The quadrupole polarizability of a Coulomb well with a repulsive 1/r² core, in three dimensions

One particle moves in the 3D continuum with H = −½∇² + V and V = 3/(8r²) − 3/(2r). The positive function ψ = r^(1/2) exp(−r) solves Hψ = Eψ with E = −1/2, and so is the ground state. For W = r² P₂(cos θ), bound α = 2⟨Wψ|(H − E)⁻¹|Wψ⟩/⟨ψ|ψ⟩ from both sides, using only averages in ψ. Bounds are rounded outwards. Widths are taken from the printed bounds; other table entries, intermediate steps and diagnostics use unrounded values.

As an exception, percentages come from the printed numbers.

The density ψ² has ⟨r²⟩ = 5, ⟨r³⟩ = 15, ⟨r⁴⟩ = 105/2, ⟨r⁵⟩ = 210 and ⟨r⁶⟩ = 945. With u = rψ′/ψ, ⟨u²r²⟩ = 155/4, ⟨u²r³⟩ = 645/4 and ⟨u²r⁴⟩ = 5985/8, and by parts ⟨2urᵏ⟩ = −(k + 3)⟨rᵏ⟩. The angular factor Y = P₂(cos θ) has mean square 1/5, and −r²∇²Y = 6Y.

For a trial response Fψ, the energy above E is ½⟨|∇F|²⟩, so Hylleraas's principle reads α ≥ ⟨4FW − |∇F|²⟩. With F = f(r)Y this is (1/5)⟨4fr² − f′² − 6f²/r²⟩. The best multiple of r² gives Kirkwood's α ≥ (1/5)×105²/50 = 441/10 = 44.1. Adding r³ gives the matrix [50, 180; 180, 1575/2] and source v = (105, 420), so f = 63r²/62 + 28r³/93 and α ≥ (1/5)×(14455/62) = 2891/62 ≈ 46.629.

From above, take any flow J that carries the induced charge, −∇·(ψ²J) = 2ψ²W. Then ⟨4FW − |∇F|²⟩ = ⟨|J|² − |J − ∇F|²⟩, so α ≤ ⟨|J|²⟩ (Thomson's principle), with no need for a gap. For J = aY r̂ + br∇Y, any a(r) fixes 6b = 2r³ + ra′ + (2 + 2u)a, and α ≤ (1/5)⟨a² + 6b²⟩. A purely angular flow gives α ≤ (2/15)⟨r⁶⟩ = 126. For a = cr, the bound is (1/30)[3780 − 2×420c + Bc²], with B = 4×(155/4) − 15×5 = 80. At c = 21/4 it is α ≤ 105/2 = 52.5. Two terms have B = [80, 285; 285, 2415/2] and the source 4v, so a = 378r/205 + 196r²/205 and α ≤ 9562/205 ≈ 46.644.

With n terms on each side (powers 2, 3, 1, 4, … in f, and one lower in a):
n | ms | α ≥ | α ≤ | width/α
1 | 0.5 | 44.1 | 52.5 | 18%
2 | 1 | 46.629 | 46.644 | 0.032%
3 | 2 | 46.63913 | 46.63950 | 0.00079%
4 | 4 | 46.63931 | 46.63945 | 0.00030%
6 | 9 | 46.639395 | 46.639421 | 5.6×10⁻⁵%
8 | 14 | 46.6394089 | 46.6394161 | 1.5×10⁻⁵%
12 | 33 | 46.6394133 | 46.6394145 | 2.6×10⁻⁶%

Before rounding, the width is exactly ⟨|J − ∇F|²⟩. The flow accounts for 70% of it at n = 1 and 31% at n = 2. Kirkwood's value, 441/10, is 5.4% too low. Read backwards with the last row, Unsöld's α ≤ 2⟨W²⟩/Δ limits the gap Δ from E to this channel's spectrum to at most 0.4503. The continuum is 1/2 above E, so the channel holds a bound state.